Ground-state phase diagram of the Ising model on the hcp lattice

The infinite hcp lattice consists of the integer points (x, y, z) with x − y ≡ 0 mod 3 for even z and x − y ≡ 1 mod 3 for odd z, with metric R² = x² + xy + y² + 2z². Each site has a spin σ = ±1, and H = Σ J σᵢσⱼ + Σ Y σᵢσⱼσₖσₗ, counting each pair once, with couplings labelled by symmetry class. Y acts on every image of the tetrahedron (0,0,0), (1,1,0), (−1,2,0), (1,0,1) (6 per site).

class | R² | example | pairs per site
1 | 3 | (0,0,0) to (1,1,0), Δz = 0 | 3
1′ | 3 | (0,0,0) to (1,0,1), Δz = ±1 | 3

Bound the ground-state energy per site, E₀, for all real J₁, J₁′ and Y.

With spatial averages C = ⟨σᵢσⱼ⟩ and U = ⟨σᵢσⱼσₖσₗ⟩, the energy per site is E = 3J₁C₁ + 3J₁′C₁′ + 6YU. An inequality that holds in every state of a small cluster can be averaged over all the cluster's symmetry images. That makes it a linear constraint on these moments in any configuration, periodic or not. Below, a, b, c, … are the values on a cluster's sites, in order, and brackets give the classes of their pairs.

On the equilateral triangle a (0,0,0), b (1,1,0), c (1,0,1) [ab in class 1; ac, bc in 1′], ⟨(a+b−c)²⟩ = 3 + 2C₁ − 4C₁′ ≥ 1, as the sum is odd, so L₁ = 1 + C₁ − 2C₁′ ≥ 0.
On the sites of L₁, (a+b+c)² ≥ 1 gives L₂ = 1 + C₁ + 2C₁′ ≥ 0.
On the equilateral triangle a (0,0,0), b (1,1,0), c (−1,2,0) [all pairs in class 1], (a+b+c)² ≥ 1 gives L₃ = 1 + 3C₁ ≥ 0.
On the tetrahedron a (0,0,0), b (1,1,0), c (−1,2,0), d (1,0,1), add these lines, whose means follow the arrows:
  −(ac + bc) → −2C₁
  −(ad + bd) → −2C₁′
  2abcd → 2U
Over 2⁴ states the least sum is −2, so L₄ = 1 − C₁ − C₁′ + U ≥ 0.
On the sites of L₄, add:
  −(ac + bc) → −2C₁
  ad + bd → 2C₁′
  −2abcd → −2U
Over 2⁴ states the least sum is −2, so L₅ = 1 − C₁ + C₁′ − U ≥ 0.
On a (0,0,0), b (1,1,0), c (−1,2,0), d (1,0,1), e (0,2,1), add:
  de − ac → 0, in class 1
  −(ad + bd + be + ce) → −4C₁′
  abcd + abce → 2U
Over 2⁵ states the least sum is −2, so L₆ = 1 − 2C₁′ + U ≥ 0.
On the sites of L₆, add:
  de − ac → 0, in class 1
  ad + bd + be + ce → 4C₁′
  −(abcd + abce) → −2U
Over 2⁵ states the least sum is −2, so L₇ = 1 + 2C₁′ − U ≥ 0.
On the sites of L₆, add:
  de → C₁
  −(abcd + abce) → −2U
Over 2⁵ states the least sum is −1, so L₈ = 1 + C₁ − 2U ≥ 0.
On the sites of L₆, add:
  de → C₁
  abcd + abce → 2U
Over 2⁵ states the least sum is −1, so L₉ = 1 + C₁ + 2U ≥ 0.
On the regular octahedron a (0,0,0), b (1,1,0), c (−1,2,0), d (1,0,1), e (−1,1,1), f (0,2,1), add:
  −(ad + ae + bd + bf + ce + cf) → −6C₁′
  2(abcd + abce + abcf + adef + bdef + cdef) → 12U
Over 2⁶ states the least sum is −6, so L₁₀ = 1 − C₁′ + 2U ≥ 0.
On the sites of L₁₀, add:
  ad + ae + bd + bf + ce + cf → 6C₁′
  −2(abcd + abce + abcf + adef + bdef + cdef) → −12U
Over 2⁶ states the least sum is −6, so L₁₁ = 1 + C₁′ − 2U ≥ 0.

These enclose a polytope with 8 vertices. As E is linear, its least value at a vertex bounds E₀ from below.

vertex | k with Lₖ = 0 | C₁ | C₁′ | U | E
I | 1, 4, 5, 6, 8, 11 | 1 | 1 | 1 | 3J₁ + 3J₁′ + 6Y
II | 2, 4, 5, 7, 9, 10 | 1 | −1 | −1 | 3J₁ − 3J₁′ − 6Y
III | 1, 3, 8 | −1/3 | 1/3 | 1/3 | J₁′ + 2Y − J₁
IV | 2, 3, 9 | −1/3 | −1/3 | −1/3 | −J₁ − J₁′ − 2Y
V | 4, 6, 10 | 1/3 | 1/3 | −1/3 | J₁ + J₁′ − 2Y
VI | 5, 7, 11 | 1/3 | −1/3 | 1/3 | J₁ − J₁′ + 2Y
VII | 1, 3, 6, 9, 10 | −1/3 | 1/3 | −1/3 | J₁′ − J₁ − 2Y
VIII | 2, 3, 7, 8, 11 | −1/3 | −1/3 | 1/3 | 2Y − J₁ − J₁′

Periodic structures realize these:
I: σ = +1 everywhere.
II: σ = −1 only where z ≡ 0 mod 2 (2-site cell).
III: σ = −1 only where x + y + z ≡ 0 mod 2 (4-site cell).
IV: σ = −1 only where x + y ≡ 0 mod 2 (4-site cell, B19 order).
V: σ = +1 only where 2x + 3z ≡ 1 mod 6 (6-site cell).
VI: σ = +1 only where 2x + 3z ≡ 1, 3 mod 6 (6-site cell).
VII: σ = −1 only where y ≡ 0, 1 mod 4 (8-site cell).
VIII: σ = −1 only where y + 2z ≡ 0, 1 mod 4 (8-site cell).

As all 8 are realized, the bound is always exact. A realized vertex is a ground state wherever no adjacent vertex (in brackets) is lower, for example:
II: J₁′ + 2Y ≥ 0 (I), J₁′ + 2Y ≥ 2J₁ (IV), 2J₁′ + 2Y ≥ J₁ (V), J₁′ + 4Y ≥ J₁ (VI), J₁′ + Y ≥ J₁ (VII), J₁′ + 4Y ≥ 2J₁ (VIII).
III: 2J₁ + J₁′ + 2Y ≥ 0 (I), Y ≤ 0 (VII), J₁′ ≤ 0 (VIII).
IV: 2J₁ ≥ J₁′ + 2Y (II), J₁′ ≥ 0 (VII), Y ≥ 0 (VIII).
V: J₁ + J₁′ + 4Y ≥ 0 (I), J₁ ≥ 2J₁′ + 2Y (II), J₁ ≤ 0 (VII).
VI: J₁ + 2J₁′ + 2Y ≥ 0 (I), J₁ ≥ J₁′ + 4Y (II), J₁ ≤ 0 (VIII).
VII: 2J₁ + J₁′ + 4Y ≥ 0 (I), J₁ ≥ J₁′ + Y (II), Y ≥ 0 (III), J₁′ ≤ 0 (IV), J₁ ≥ 0 (V).
VIII: J₁ + J₁′ + Y ≥ 0 (I), 2J₁ ≥ J₁′ + 4Y (II), J₁′ ≥ 0 (III), Y ≤ 0 (IV), J₁ ≥ 0 (VI).

The last table starts from the box in which each moment has its own range, and admits the Lₖ by cluster size. It counts the region's vertices and those that a structure realizes. The searches whose results were kept took 1 s.

inequalities | vertices | realized | relative volume
none | 8 | 2 | 7.36
up to 3 sites | 8 | 2 | 3.27
up to 4 sites | 6 | 2 | 1.64
up to 5 sites | 8 | 6 | 1.05
up to 6 sites | 8 | 8 | 1.00